O(6) quantum rotors on the two-leg ladder

Each site of the infinite two-leg ladder has a unit vector n with 6 components, whose squared angular momentum L² has levels l(l + 4). A site has 2 leg bonds and 1 rung bond.
H = ½ Σ L_i² − 2 Σ_leg n_i·n_j − 6 Σ_rung n_i·n_j.
Bound the ground-state energy per site, e.

Bounds are rounded outwards (lower ones down, upper ones up). Gaps come from the printed bounds.

Write the coupling as −5n·γn, where the matrix γ has 0.2 on leg bonds and 0.6 on rung bonds. Then −1 ≤ γ ≤ 1, and dropping L² gives e ≥ −5. Next give each bond the share |γ_ij| of its ends' kinetic energy. Its ground state is rotation invariant, and there it is |γ_ij| times the pendulum L² − 10 cos θ, with cos θ = n_i·n_j, which is tridiagonal on the zonal harmonics C_l, since cos θ C_l = ((l + 4)C_(l+1) + l C_(l−1))/(2l + 4). Its off-diagonal entries are negative, so putting any positive numbers in place of the C_l bounds it by the least ratio of a row's value to its C_l. Successive ratios C_l/C_(l−1) = 0.27, 0.183, 0.132, 0.119, 1, 1, … give at least −2.7. The shares add up to ½ per site, so e ≥ −1.350.

Completing a square gives L_i² ≥ div F_i − F_i² for any tangent field F_i. For a matrix B = b(γ), let F_i be the part of (Bn)_i tangent to the sphere, and s = n_i·(Bn)_i. Then L_i² ≥ 5(B_ii − s) + s² − (Bn)_i², and s² − 5s ≥ −25/4. What is left of H is a quadratic form in unit vectors, which its extreme eigenvalue bounds, so
e ≥ (5/2) tr b − 25/8 − ½ max(b² + 10γ),
with the trace taken per site and the maximum over −1 ≤ γ ≤ 1. Closed walks, with steps u = 0.2 and v = 0.6, give tr γ² = 2u² + v² = 0.44, tr γ⁴ = 6u⁴ + 12u²v² + v⁴ = 0.312 and tr γ⁶ = 20u⁶ + 90u⁴v² + 30u²v⁴ + v⁶ = 0.255296, while tr γ = tr γ³ = tr γ⁵ = 0.
b = 3.24 − 1.54γ has tr b = 3.24 and b² + 10γ = 10.4976 + 0.0208γ + 2.3716γ² ≤ 12.89, so e ≥ −1.470.
b = 3.4 − 1.62γ − 0.42γ² has tr b = 3.2152 and b² + 10γ = 11.56 − 1.016γ − 0.2316γ² + 1.3608γ³ + 0.1764γ⁴ ≤ 11.854, so e ≥ −1.014.
b = 3.37 − 1.48γ − 0.48γ² − 0.25γ³ has tr b = 3.1588 and b² + 10γ = 11.3569 + 0.0248γ − 1.0448γ² − 0.2642γ³ + 0.9704γ⁴ + 0.24γ⁵ + 0.0625γ⁶ ≤ 11.358, so e ≥ −0.907.
The spherical model's b = √(10.861 − 10γ) has tr b ≥ 3.0903 by Gauss quadrature, so e ≥ −0.830.

From above, independent rotors with |ψ|² = exp(κ cos θ) have ⟨cos θ⟩ = m(κ) = I₃(κ)/I₂(κ) and energy (5/8)κm − 5m². At κ = 2.8, m = 0.4060 and e ≤ −0.113. Let h = 10γn. The Jastrow state |ψ|² = exp(½β Σ n·h) has, by parts, the energy ((5/8)β − ½)⟨n·h⟩. Take β = 0.33. Given the neighbours, n·h has the mean |h|m(β|h|). As m(x)/x falls, |h| ≤ 10, and ⟨h²⟩ ≥ 44 by Griffiths' inequality, ⟨n·h⟩ ≥ 4.4m(3.3) ≥ 2.013, and e ≤ −0.591. Let |ψ|² be the distribution of the directions of Gaussian vectors, each component with covariance R = (10 + 1.8 − 10γ)^(−1/2). Their correlation ρ ≥ 0.1544 and 0.3222 across bonds gives ⟨n_i·n_j⟩ = (75π/256)ρ ₂F₁(½, ½; 4; ρ²) ≥ 0.1423 and 0.2985. The kinetic energy is ⅛ of the Fisher information under rotations, which forgetting the lengths can't raise. So it is at most (15/4)(R_ii (R⁻¹)_ii − 1) ≤ 0.5749, and e ≤ 0.5749 − 2 × 0.1423 − 3 × 0.2985 ≤ −0.605.

The table collects the lower bounds, by the degree of b. Gaps to −0.605 are relative to the best trial state's |e|, 0.605.
method | e ≥ | gap | seconds
single bonds | −1.350 | 123% | –
degree 1 | −1.470 | 143% | 0.005
degree 2 | −1.014 | 68% | 0.008
degree 3 | −0.907 | 50% | 0.01
degree 5 | −0.845 | 40% | 0.02
degree 8 | −0.833 | 38% | 0.05
square root | −0.830 | 37% | 0.2
So −0.830 ≤ e ≤ −0.605. Second-order perturbation theory gives −(4 + 1/2 × 36)/30 ≈ −0.733, which isn't excluded. Spin waves give −5 + 5/2 × 2.892 ≈ 2.23, above a trial state.

With the coupling scaled, and the better lower bound's gap relative to the size of the upper bound:
factor | e ≥ (bonds) | e ≥ (square root) | e ≤ | state | gap
1/8 | −0.02595 | −0.01375 | −0.01139 | Jastrow | 21%
1/4 | −0.1023 | −0.0548 | −0.0449 | Jastrow | 22%
1/2 | −0.391 | −0.217 | −0.170 | Jastrow | 28%
2 | −4.09 | −2.90 | −2.24 | Gaussian | 29%
4 | −10.84 | −8.67 | −7.22 | Gaussian | 20%
16 | −59.70 | −54.21 | −51.21 | product | 5.9%